Bottom of the lowest band, from local energies, in a simple cubic lattice with space group Pn3̄m

A particle in the infinite continuum has H = −∇² + V, where

V = 0.1 C₁ + 0.6 C₂
C₁ = cos(x + y) − cos(x − y) + cyclic
C₂ = cos x cos y cos z

Lengths are in units of a/2π and energies of (2πħ/a)²/2m, for a cube of side a. Reciprocal vectors G = (h, j, l) have integer entries, and |G|² = h² + j² + l². Bound the least energy E₀, which is measured from V's mean. “+ cyclic” adds the two images, under x → y → z → x, of all the terms before it in its sum.

Bounds are rounded outwards (lower ones down, upper ones up). Percentages come from the printed numbers.

Term by term V ≥ −(0.1×6 + 0.6×1) = −1.2, and subdividing the cell proves V ≥ v = −0.601. To improve on E₀ ≥ −0.601, write H = (∇ + ∇S)†·(∇ + ∇S) + ε, with S real and periodic. Here ε = V + ∇²S − |∇S|² is the local energy of exp(−S). The first term is nonnegative and annihilates exp(−S), so min ε ≤ E₀ ≤ max ε (Barta).

Build S from C₁ and C₂. Each symmetrized wave C below has −∇²C = tC, so its coefficient in ∇Cᵢ·∇Cⱼ is that in CᵢCⱼ times (tᵢ + tⱼ − t)/2.

wave | t | size at most
C₁ | 2 | 6
C₂ | 3 | 1
C₃ = cos 2x + cos 2y + cos 2z | 4 | 3
C₄ = cos 2x sin y sin z + cyclic | 6 | 3
C₅ = cos(2x + 2y) + cos(2x − 2y) + cyclic | 8 | 6
C₆ = sin 2x sin 2y cos z + cyclic | 9 | 3
C₇ = cos 2x cos 2y cos 2z | 12 | 1

C₁² = 3 − 2 C₁ − 2 C₃ − 4 C₄ + (1/2) C₅, so |∇C₁|² = 6 − 2 C₁ + 4 C₄ − C₅
C₁C₂ = −(1/2) C₆, so ∇C₁·∇C₂ = C₆
C₂² = 1/8 + (1/8) C₃ + (1/16) C₅ + (1/8) C₇, so |∇C₂|² = 3/8 + (1/8) C₃ − (1/16) C₅ − (3/8) C₇

For S = s₁C₁ + s₂C₂, ε has mean −6 s₁² − 0.375 s₂², and its terms include C₁ times 0.1 − 2 s₁ + 2 s₁² and C₂ times 0.6 − 3 s₂.

The coefficients 0.05 and 0.2 would make ∇²S cancel V. Tuned for a term-by-term estimate, S = 0.053 C₁ + 0.2 C₂ gives
ε = −0.031854 − 0.000382 C₁ − 0.005 C₃ − 0.011236 C₄ + 0.005309 C₅ − 0.0212 C₆ + 0.015 C₇.
The waves add up to at most 0.16146 in size, so E₀ ≥ −0.1934.

Tuned for the true minimum, S = 0.053 C₁ + 0.19 C₂ gives
ε = −0.0303915 − 0.000382 C₁ + 0.03 C₂ − 0.0045125 C₃ − 0.011236 C₄ + 0.00506525 C₅ − 0.02014 C₆ + 0.0135375 C₇.
At (0, 0, π/2), ε ≈ −0.0586, and subdivision proves −0.0663 ≤ ε ≤ 0.037 everywhere.

Since min ε is concave in S, it can be maximized numerically, and then proved by subdivision. The listed waves join S in order of their terms' sizes in the last ε above. The shortfall is measured from the upper end of −0.031333 ≤ E₀ ≤ −0.031332, which Ritz's method and a Schur complement give in 823 fully symmetric functions (the ground state is positive, so it has that symmetry).

waves in S | rounded coefficients of C₁, C₂ | E₀ ≥ | relative shortfall | time
C₁ and C₂ | 0.053, 0.19 | −0.0657 | 110% | 0.3 s
+ C₄, C₆ | 0.049, 0.19 | −0.0590 | 88% | 0.4 s
+ C₃, C₅, C₇ | 0.052, 0.20 | −0.0338 | 7.9% | 0.4 s
+ 7 more from the previous row's ε | 0.052, 0.20 | −0.03179 | 1.5% | 0.8 s

The dual of the first row minimizes the energy over densities subject only to the uncertainty relation ⟨−∇²⟩ ≥ ⟨C₁⟩²/⟨6 − 2 C₁ + 4 C₄ − C₅⟩ and those for other mixtures of C₁ and C₂. These means are uncertified:

mean of | relaxed density | ground state
C₁ | −0.60 | −0.34
C₂ | −0.12 | −0.05
−∇² | 0.065 | 0.032

Second-order perturbation theory gives −0.1²×3/2 − 0.6²×(1/8)/3 ≈ −0.03000, which is provably too high, by about 4.3% of |E₀|.